LiH₄⁶⁺ as an even chain of five: a lower bound from the local energy, built term by term

An electron moves around these fixed nuclei, with positions (x, y, z) in bohr:
  1: charge 3 at (0, 0, −0.39)
  2: charge 1 at (0, 0, 0.81)
  3: charge 1 at (0, 0, 2.01)
  4: charge 1 at (0, 0, 3.21)
  5: charge 1 at (0, 0, 4.41)
E is the ground-state energy. In atomic units, without the constant repulsion between the nuclei, H = −∇²/2 + V, where V is the sum over the nuclei of −(charge)/(distance from the nucleus). Write Δ for ∇².
A variational calculation with many Gaussians gives E ≈ −6.269 (computed). The task is to prove a lower bound without a basis set.

Terms that are alike share a coefficient, and are written as sums:
  Σ is over all the nuclei
  Σ_A is over nucleus 1
  Σ_B is over nucleus 2
  Σ_C is over nucleus 3
  Σ_D is over nucleus 4
  Σ_F is over nucleus 5
  Σ_K is over the pair (1, 2), 1.2 apart
  Σ_L is over the pair (2, 3), 1.2 apart
  Σ_M is over the pair (3, 4), 1.2 apart
  Σ_N is over the pair (4, 5), 1.2 apart
Inside a sum, a is the electron's distance from the first nucleus and b from the second. So |∇a| = 1 and Δa = 2/a, and c = ∇a·∇b is the cosine of the angle between the directions to the two nuclei. Also r² = x² + y² + z².

The local energy of φ = exp(−S) is
  W = Hφ/φ = V + ΔS/2 − |∇S|²/2.
For any state ψ, integration by parts gives ⟨ψ|H − W|ψ⟩ = ∫|∇ψ − ψ∇φ/φ|²/2 ≥ 0, so E ≥ inf W (Barta's inequality). Here S must be finite inside the region. It may have cusps, but no kink across a surface, which would add a delta function to W. W is concave in the coefficients of S, so optimizing them is a convex problem with one constraint for each configuration, and only a few constraints are active. Adding a multiple of f to S changes W at the rate Δf/2 − ∇S·∇f. It can raise the best bound by at most its coefficient times the sum of these rates, weighted by the active constraints' Lagrange multipliers. Limits are for ε → 0⁺. Where W diverges, the constraint is that its leading coefficient is not negative, and the rates are those of that coefficient. The rates use the printed coefficients. Multipliers and optimized values are only computed. The multipliers add up to 1, apart from those where W diverges, and negligible ones are left out. “Proved” means that W ≥ the bound was verified for all configurations by interval arithmetic on boxes, with 1/r as a coordinate far away, and with each pole bounded through its coefficient. Proved bounds are rounded down, and the gaps and their percentages come from the bounds and E as printed.

Start with S = α Σ_A(a) + β Σ_B(a) + γ Σ_C(a) + δ Σ_D(a) + η Σ_F(a), a product of orbitals on all the nuclei. W's poles at the nuclei must not be negative, so α ≥ 3, β ≥ 1, γ ≥ 1, δ ≥ 1 and η ≥ 1. But far away all the ∇a are parallel, so |∇S|² tends to at least 49, and the best bound is only −49/2. S needs each cusp only near its own nucleus.

Each new term comes from a scan of simple ones, with additive constants sized from the variational calculation. Every candidate in turn is added, with all the coefficients roughly optimized, and one is picked by how close its bound comes to the computed E, with a penalty for a long formula. The other candidates shown are sampled afterwards, favouring those that gain, but leaving out any that beat it or nearly tie. Pairs of the candidates shown are tried too, though some may be skipped. A pair is kept only if it looks clearly better than those tried that include the term picked and have no tiny coefficient. The search also tries dropping a term that it added earlier. These tries are reported only when they are adopted.

Round 1. About 400 candidates are tried for a term ζf, including these:
  f = Σ_M(a/(0.5 + b)), Δf = Σ_M(2/(a(0.5 + b)) − 2a/(b(0.5 + b)²) − 2c/(0.5 + b)² + 2a/(0.5 + b)³).
  f = Σ_M((a − b)²/(a + b)²), Δf = Σ_M(4(a − b)/(a(a + b)²) − 4(a − b)/(b(a + b)²) + 4(1 − c)/(a + b)² − 4(a − b)²/(a(a + b)³) − 4(a − b)²/(b(a + b)³) + 12(1 + c)(a − b)²/(a + b)⁴).
  f = ln(0.5 Σ_A(exp(−6a)) + Σ_B(exp(−6a)) + Σ_C(exp(−6a)) + Σ_D(exp(−6a)) + Σ_F(exp(−6a))).
  f = ln(10 Σ_A(exp(−1.5a)) + Σ_B(exp(−1.5a)) + Σ_C(exp(−1.5a)) + Σ_D(exp(−1.5a)) + Σ_F(exp(−1.5a))).
With all the coefficients optimized again:
  f | best ζ | bound
  Σ_M(a/(0.5 + b)) | −0.56 | −14.97
  Σ_M((a − b)²/(a + b)²) | −1.5 | −10.27
  ln(0.5 Σ_A(exp(−6a)) + Σ_B(exp(−6a)) + Σ_C(exp(−6a)) + Σ_D(exp(−6a)) + Σ_F(exp(−6a))) | −0.18 | −7.26
  ln(10 Σ_A(exp(−1.5a)) + Σ_B(exp(−1.5a)) + Σ_C(exp(−1.5a)) + Σ_D(exp(−1.5a)) + Σ_F(exp(−1.5a))) | −2.2 | −6.34
Keep ln(10 Σ_A(exp(−1.5a)) + Σ_B(exp(−1.5a)) + Σ_C(exp(−1.5a)) + Σ_D(exp(−1.5a)) + Σ_F(exp(−1.5a))), so that S = α Σ_A(a) + β Σ_B(a) + γ Σ_C(a) + δ Σ_D(a) + η Σ_F(a) + ζ ln(10 Σ_A(exp(−1.5a)) + Σ_B(exp(−1.5a)) + Σ_C(exp(−1.5a)) + Σ_D(exp(−1.5a)) + Σ_F(exp(−1.5a))).
With ζ = −2.2, η = −0.9, δ = 0.8, γ = 0.3, β = −0.13 and α = −0.214, E ≥ −6.342 is proved, which leaves a gap of 0.073 to the computed E.
At the optimum, the active constraints are:
  (1) (0.52, 0, −0.1), 0.60 from nucleus 1: multiplier 0.623
  (2) (0, 0, −0.56), 0.17 from nucleus 1: multiplier 0.29
  (3) (0, 0, 0.2), 0.59 from nucleus 1: multiplier 0.08
  (4) (2.08, 0, 1.16), 2.1 from nucleus 2: multiplier 0.004
  (5) (1.66, 0, 2.52), 1.7 from nucleus 3: multiplier 0.003

Round 2. About 400 candidates are tried for a term κf, including these:
  f = Σ_D(ln(0.05 + a²)), Δf = Σ_D(6/(0.05 + a²) − 4a²/(0.05 + a²)²).
  f = ln(Σ_A(exp(−2.5a)) + 30 Σ_B(exp(−2.5a)) + Σ_C(exp(−2.5a)) + Σ_D(exp(−2.5a)) + Σ_F(exp(−2.5a))).
  f = Σ_K(ln(a + b)), Δf = Σ_K(2/(a(a + b)) + 2/(b(a + b)) − 2(1 + c)/(a + b)²).
  f = ln(Σ(exp(−2.5a))), for which, with m for the sum, ∇m = Σ((−2.5 exp(−2.5a))∇a), Δm = Σ((6.25 − 5/a) exp(−2.5a)) and Δf = Δm/m − |∇m|²/m².
One more from the sample is left out, because its weighted sum of rates is unreliable.
With all the coefficients optimized again:
  f | rates at (1), (2), (3), (4), (5) | weighted sum | best κ | bound
  Σ_D(ln(0.05 + a²)) | 0.529, −1.60, 1.65, −0.725, −2.14 | −0.012 | −0.59 | −6.336
  ln(Σ_A(exp(−2.5a)) + 30 Σ_B(exp(−2.5a)) + Σ_C(exp(−2.5a)) + Σ_D(exp(−2.5a)) + Σ_F(exp(−2.5a))) | −0.68, 0.91, −9.1, 6.2, 5.8 | −0.85 | −0.024 | −6.326
  Σ_K(ln(a + b)) | −0.70, −0.65, 2.8, −1.2, −0.76 | −0.41 | −0.10 | −6.310
  ln(Σ(exp(−2.5a))) | 3.0, −6.2, −0.98, 5.8, 5.5 | 0.032 | no gain (meaning under about 1% of what is left to gain)
Keep Σ_K(ln(a + b)), so that S = α Σ_A(a) + β Σ_B(a) + γ Σ_C(a) + δ Σ_D(a) + η Σ_F(a) + ζ ln(10 Σ_A(exp(−1.5a)) + Σ_B(exp(−1.5a)) + Σ_C(exp(−1.5a)) + Σ_D(exp(−1.5a)) + Σ_F(exp(−1.5a))) + κ Σ_K(ln(a + b)).
With κ = −0.1, ζ = −2.3, η = −0.7, δ = 1.2, γ = −0.504, β = 0.146 and α = −0.299, E ≥ −6.312 is proved, which leaves a gap of 0.043.
At the optimum, the active constraints are:
  (1) (0.7, 0, 0), 0.80 from nucleus 1: multiplier 0.447
  (2) (0, 0, −0.65), 0.26 from nucleus 1: multiplier 0.33
  (3) (0, 0, 0.03), 0.42 from nucleus 1: multiplier 0.22
  (4) (1.39, 0, 3.28), 1.4 from nucleus 4: multiplier 0.003
  (5) (ε, 0, −0.39), on nucleus 1: εW → α − 1.47ζ + 0.833κ − 3 (to three digits), multiplier 0.54

Round 3. About 400 candidates are tried for a term νf, including these:
  f = Σ_A(ln(0.1 + a)), Δf = Σ_A(2/(a(0.1 + a)) − 1/(0.1 + a)²).
  f = Σ_A(a²/(0.5 + a)), Δf = Σ_A(6/(0.5 + a) − 6a/(0.5 + a)² + 2a²/(0.5 + a)³).
  f = Σ_L((a − b)³), Δf = Σ_L(−6a²/b + 30a + 6b²/a − 30b − 12ac + 12bc).
  f = Σ_K((a − b)³), Δf = Σ_K(−6a²/b + 30a + 6b²/a − 30b − 12ac + 12bc).
With all the coefficients optimized again:
  f | rates at (1), (2), (3), (4), (5) | weighted sum | best ν | bound
  Σ_A(ln(0.1 + a)) | −2.4, −2.0, −2.2, −0.34, 10 | 3.2 | 0.0018 | −6.307
  Σ_A(a²/(0.5 + a)) | −1.3, 0.95, 0.20, −1.2, 0 | −0.23 | −0.021 | −6.308
  Σ_L((a − b)³) | −2.5, 1.3, 3.4, 1.6, 0 | 0.064 | 0.054 | −6.308
  Σ_K((a − b)³) | −1.6, 14, −5.9, 1.1, 4.3 | 4.9 | 0.0057 | −6.285
Keep Σ_K((a − b)³), so that S = α Σ_A(a) + β Σ_B(a) + γ Σ_C(a) + δ Σ_D(a) + η Σ_F(a) + ζ ln(10 Σ_A(exp(−1.5a)) + Σ_B(exp(−1.5a)) + Σ_C(exp(−1.5a)) + Σ_D(exp(−1.5a)) + Σ_F(exp(−1.5a))) + κ Σ_K(ln(a + b)) + ν Σ_K((a − b)³).
With ν = 0.0057, κ = −0.094, ζ = −1.87, η = −1, δ = 1.58, γ = −0.56, β = 0.1444 and α = 0.305, E ≥ −6.2855 is proved, which leaves a gap of 0.017.
At the optimum, the active constraints are:
  (1) (0.17, 0, −0.59), 0.26 from nucleus 1: multiplier 0.4
  (2) (0.8, 0, −0.07), 0.86 from nucleus 1: multiplier 0.35
  (3) (0, 0, −0.15), 0.24 from nucleus 1: multiplier 0.24
  (4) (0, 0, 0.99), 0.18 from nucleus 2: multiplier 0.01

Round 4. About 400 candidates are tried for a term τf, including these:
  f = Σ_M(a/(1 + b)), Δf = Σ_M(2/(a(1 + b)) − 2a/(b(1 + b)²) − 2c/(1 + b)² + 2a/(1 + b)³).
  f = Σ_K(1/(a + b)), Δf = Σ_K(−2/(a(a + b)²) − 2/(b(a + b)²) + 4(1 + c)/(a + b)³).
  f = Σ_M((a − b)²/(a + b)²).
  f = ln(Σ_A(exp(−2.5a)) + 0.5 Σ_B(exp(−2.5a)) + Σ_C(exp(−2.5a)) + Σ_D(exp(−2.5a)) + Σ_F(exp(−2.5a))).
Two more from the sample are left out, because their weighted sums of rates are unreliable.
With all the coefficients optimized again:
  f | rates at (1), (2), (3), (4) | weighted sum | best τ | bound
  Σ_M(a/(1 + b)) | −0.218, −0.0310, 0.363, 0.720 | −0.0037 | −1.8 | −6.2814
  Σ_K(1/(a + b)) | 1.24, 0.849, −3.62, 0.511 | −0.071 | −0.12 | −6.2783
  Σ_M((a − b)²/(a + b)²) | 0.0539, 0.0241, −0.101, −0.505 | 0.00071 | no gain
  ln(Σ_A(exp(−2.5a)) + 0.5 Σ_B(exp(−2.5a)) + Σ_C(exp(−2.5a)) + Σ_D(exp(−2.5a)) + Σ_F(exp(−2.5a))) | −1.5, 4.5, −3.1, −5.1 | 0.18 | 0.029 | −6.2824
Keep Σ_K(1/(a + b)), so that S = α Σ_A(a) + β Σ_B(a) + γ Σ_C(a) + δ Σ_D(a) + η Σ_F(a) + ζ ln(10 Σ_A(exp(−1.5a)) + Σ_B(exp(−1.5a)) + Σ_C(exp(−1.5a)) + Σ_D(exp(−1.5a)) + Σ_F(exp(−1.5a))) + κ Σ_K(ln(a + b)) + ν Σ_K((a − b)³) + τ Σ_K(1/(a + b)).
With τ = −0.12, ν = 0.0058, κ = −0.265, ζ = −1.88, η = −0.4, δ = 0.826, γ = −0.437, β = 0.2377 and α = 0.352, E ≥ −6.2788 is proved, which leaves a gap of 0.0098.
At the optimum, the active constraints are:
  (1) (0.2, 0, −0.18), 0.29 from nucleus 1: multiplier 0.43
  (2) (1.07, 0, 0.08), 1.2 from nucleus 1: multiplier 0.22
  (3) (0, 0, −0.62), 0.23 from nucleus 1: multiplier 0.22
  (4) (0, 0, −0.77), 0.38 from nucleus 1: multiplier 0.12
  (5) (0, 0, 1.02), 0.21 from nucleus 2: multiplier 0.01

Round 5. About 400 candidates are tried for a term ξf, including these:
  f = Σ_N(a/(a + b)), Δf = Σ_N(2/(a(a + b)) − 2(2 + c)/(a + b)² − 2a/(b(a + b)²) + 4a(1 + c)/(a + b)³).
  f = Σ_A(a²/(1 + a)), Δf = Σ_A(6/(1 + a) − 6a/(1 + a)² + 2a²/(1 + a)³).
  f = ln(Σ(1/(2 + a)²)), for which, with m for the sum, ∇m = Σ((−2/(2 + a)³)∇a), Δm = Σ(6/(2 + a)⁴ − 4/(a(2 + a)³)) and Δf = Δm/m − |∇m|²/m².
  f = 1/(0.5 + r²), Δf = 8r²/(0.5 + r²)³ − 6/(0.5 + r²)².
  f = Σ_K(ab/(a + b)), Δf = Σ_K(2a/(b(a + b)) + 2b/(a(a + b)) + 2c/(a + b) − 2a(2 + c)/(a + b)² − 2b(2 + c)/(a + b)² + 4ab(1 + c)/(a + b)³).
  f = ln(2 Σ_A(exp(−2.5a)) + Σ_B(exp(−2.5a)) + Σ_C(exp(−2.5a)) + Σ_D(exp(−2.5a)) + Σ_F(exp(−2.5a))).
With all the coefficients optimized again:
  f | rates at (1), (2), (3), (4), (5) | weighted sum | best ξ | bound
  Σ_N(a/(a + b)) | 0.037, −0.011, −0.045, −0.042, 0.11 | −0.00035 | −1.9 | −6.2781
  Σ_A(a²/(1 + a)) | 0.72, −1.6, 0.94, 0.11, −1.4 | 0.16 | 0.030 | −6.2752
  ln(Σ(1/(2 + a)²)) | −0.60, 0.77, 0.19, 0.98, −1.1 | 0.060 | 0.14 | −6.2747
  1/(0.5 + r²) | −7.2, 2.2, 3.4, 3.4, 2.0 | −1.4 | −0.0037 | −6.2760
  Σ_K(ab/(a + b)) | −0.15, −0.93, 0.51, −0.65, 1.3 | −0.22 | −0.028 | −6.2754
  ln(2 Σ_A(exp(−2.5a)) + Σ_B(exp(−2.5a)) + Σ_C(exp(−2.5a)) + Σ_D(exp(−2.5a)) + Σ_F(exp(−2.5a))) | −1.2, 5.1, −2.7, 1.5, −3.9 | 0.15 | 0.023 | −6.2768
Keep ln(Σ(1/(2 + a)²)), so that S = α Σ_A(a) + β Σ_B(a) + γ Σ_C(a) + δ Σ_D(a) + η Σ_F(a) + ζ ln(10 Σ_A(exp(−1.5a)) + Σ_B(exp(−1.5a)) + Σ_C(exp(−1.5a)) + Σ_D(exp(−1.5a)) + Σ_F(exp(−1.5a))) + κ Σ_K(ln(a + b)) + ν Σ_K((a − b)³) + τ Σ_K(1/(a + b)) + ξ ln(Σ(1/(2 + a)²)).
With ξ = 0.14, τ = −0.07, ν = 0.0096, κ = −0.177, ζ = −1.96, η = −0.2, δ = 0.52, γ = −0.279, β = 0.1913 and α = 0.2534, E ≥ −6.2748 is proved, which leaves a gap of 0.0058.

In all, S = 0.2534 Σ_A(a) + 0.1913 Σ_B(a) − 0.279 Σ_C(a) + 0.52 Σ_D(a) − 0.2 Σ_F(a) − 1.96 ln(10 Σ_A(exp(−1.5a)) + Σ_B(exp(−1.5a)) + Σ_C(exp(−1.5a)) + Σ_D(exp(−1.5a)) + Σ_F(exp(−1.5a))) − 0.177 Σ_K(ln(a + b)) + 0.0096 Σ_K((a − b)³) − 0.07 Σ_K(1/(a + b)) + 0.14 ln(Σ(1/(2 + a)²))
gives E ≥ −6.2748. The gap is 0.093% of the binding energy, −E.